Vibrational levels v = 0 to 5 of ⁹Be³⁷Cl⁻

The ¹Σ⁺ state of ⁹Be³⁷Cl⁻, not rotating, is modelled in cm⁻¹ on the whole line by

H = −8.399 d²/dx² + V, V = 8410y² + 100y³ + 100y⁴ + 300y⁵ + 200y⁶, y = 1 − e⁻ˣ < 1.

Here x = 1.9(r − 1.97) for a bond length r in Å, and the reduced mass 7.2457 u gives the kinetic coefficient K = 8.399. V was fitted to CCSD(T)/def2-TZVPPD energies from 1.70 to 2.47 Å (rms error 0.8 cm⁻¹ about its unrounded minimum) and made to keep a single well outside that range; the rounded numbers define H.

Enclose the eigenvalues E₀ < … < E₅. Could a single Morse curve have these 6 levels? All claims are about this model, not about experiment.

Bounds, including derived ones and any figure marked "at least", are rounded outwards (lower ones down, upper ones up). Unless stated otherwise, widths and differences come from the printed numbers.

A lower bound on E₅ from a trial function needs one on E₆ first. The Morse curve M = 8400(y + 0.005)² − 21 lies under V, since V − M ≈ 20.79 − 84y + 10y² + 100y³ + 100y⁴ + 300y⁵ + 200y⁶ is never negative for y ≤ 1 (Sturm's theorem). Its levels, 533.8872(v + ½) − 8.399(v + ½)² − 21, are lower bounds by the min–max principle: E₀ ≥ 243.8, E₁ ≥ 760.9, E₂ ≥ 1261.2, E₃ ≥ 1744.7, E₄ ≥ 2211.4, E₅ ≥ 2661.3 and E₆ ≥ 3094.4.

As trial functions take φ_v = exp(−(31.32 − v)x − 31.76e⁻ˣ) L_v^(62.64 − 2v)(63.52e⁻ˣ), with L a Laguerre polynomial. They are the eigenfunctions of a Morse curve close to 8472.1(y + 0.00189)², and their mean energies ε and variances σ² are rational. Kato's inequalities, ε − σ²/(β − ε) ≤ E_v ≤ ε + σ²/(ε − α) for E_(v−1) ≤ α < ε < β ≤ E_(v+1), pass each level's best bound so far to its neighbour. Going down, the first step is 2683.4705 − 92.396/(3094.4 − 2683.4705) for E₅. Going up from E₀ ≤ 263.802, the first step is 779.2391 + 29.80/515.4371 for E₁.

v | ε | σ² | lower | upper
0 | 263.8012 | 12.80 | 263.776 | 263.802
1 | 779.2391 | 29.80 | 779.179 | 779.297
2 | 1278.7621 | 32.39 | 1278.695 | 1278.827
3 | 1762.5431 | 29.20 | 1762.480 | 1762.604
4 | 2230.7349 | 39.32 | 2230.648 | 2230.819
5 | 2683.4705 | 92.396 | 2683.245 | 2683.675

Lehmann's method uses all functions at once: if (H − λ)(H − 3094.4) is negative on a j-dimensional space, at least j levels lie between λ and 3094.4, and as at most 6 lie below that, E_(6−j) > λ. Take exp(−(26.32 + k)x − 31.76e⁻ˣ) for k = 0, …, N − 1, which span φ₀ to φ₅ at N = 6. With Ritz values from above, the widths, in parts per million of the fundamental (515.5 cm⁻¹), are as follows. The first row is the table above, and the others are taken before rounding. Only the first row's time includes optimizing the exponents.

functions | E₀ | E₁ | E₂ | E₃ | E₄ | E₅ | time
one each | 50 | 230 | 260 | 240 | 330 | 830 | 700 ms
N = 6 | 0.013 | 0.27 | 3.7 | 24 | 72 | 380 | 7 ms
N = 10 | <0.001 | <0.001 | <0.001 | 0.0092 | 0.037 | 34 | 10 ms
N = 14 | <0.001 | <0.001 | <0.001 | <0.001 | <0.001 | 0.020 | 20 ms

Combining the same 6 functions divides the width by 3800 for E₀, and by 2.2 for E₅. For v = 2 and 3, ε is provably below E_v (by up to 0.0045), so the mean alone would have been a false upper bound. The best of these enclosures for ⁹Be³⁷Cl⁻, rounded outwards, are:

v | E_v | E_v − 2E_(v−1) + E_(v−2)
0 | [263.77776, 263.77777] | –
1 | [779.23090, 779.23091] | –
2 | [1278.76656, 1278.76657] | [−15.91750, −15.91746]
3 | [1762.54661, 1762.54662] | [−15.75563, −15.75559]
4 | [2230.71019, 2230.71020] | [−15.61649, −15.61645]
5 | [2683.37510, 2683.37512] | [−15.49869, −15.49864]

A Morse spectrum has equal second differences, so these levels are not one. Extrapolating it from the lowest three gives 10E₂ − 15E₁ + 6E₀ for v = 5. That lies in [2681.86851, 2681.86882], and is too low by at least 1.5 cm⁻¹.

Gaps and ratios use the printed bounds unless stated. Intermediate decimals and uncertified values are each rounded from full precision.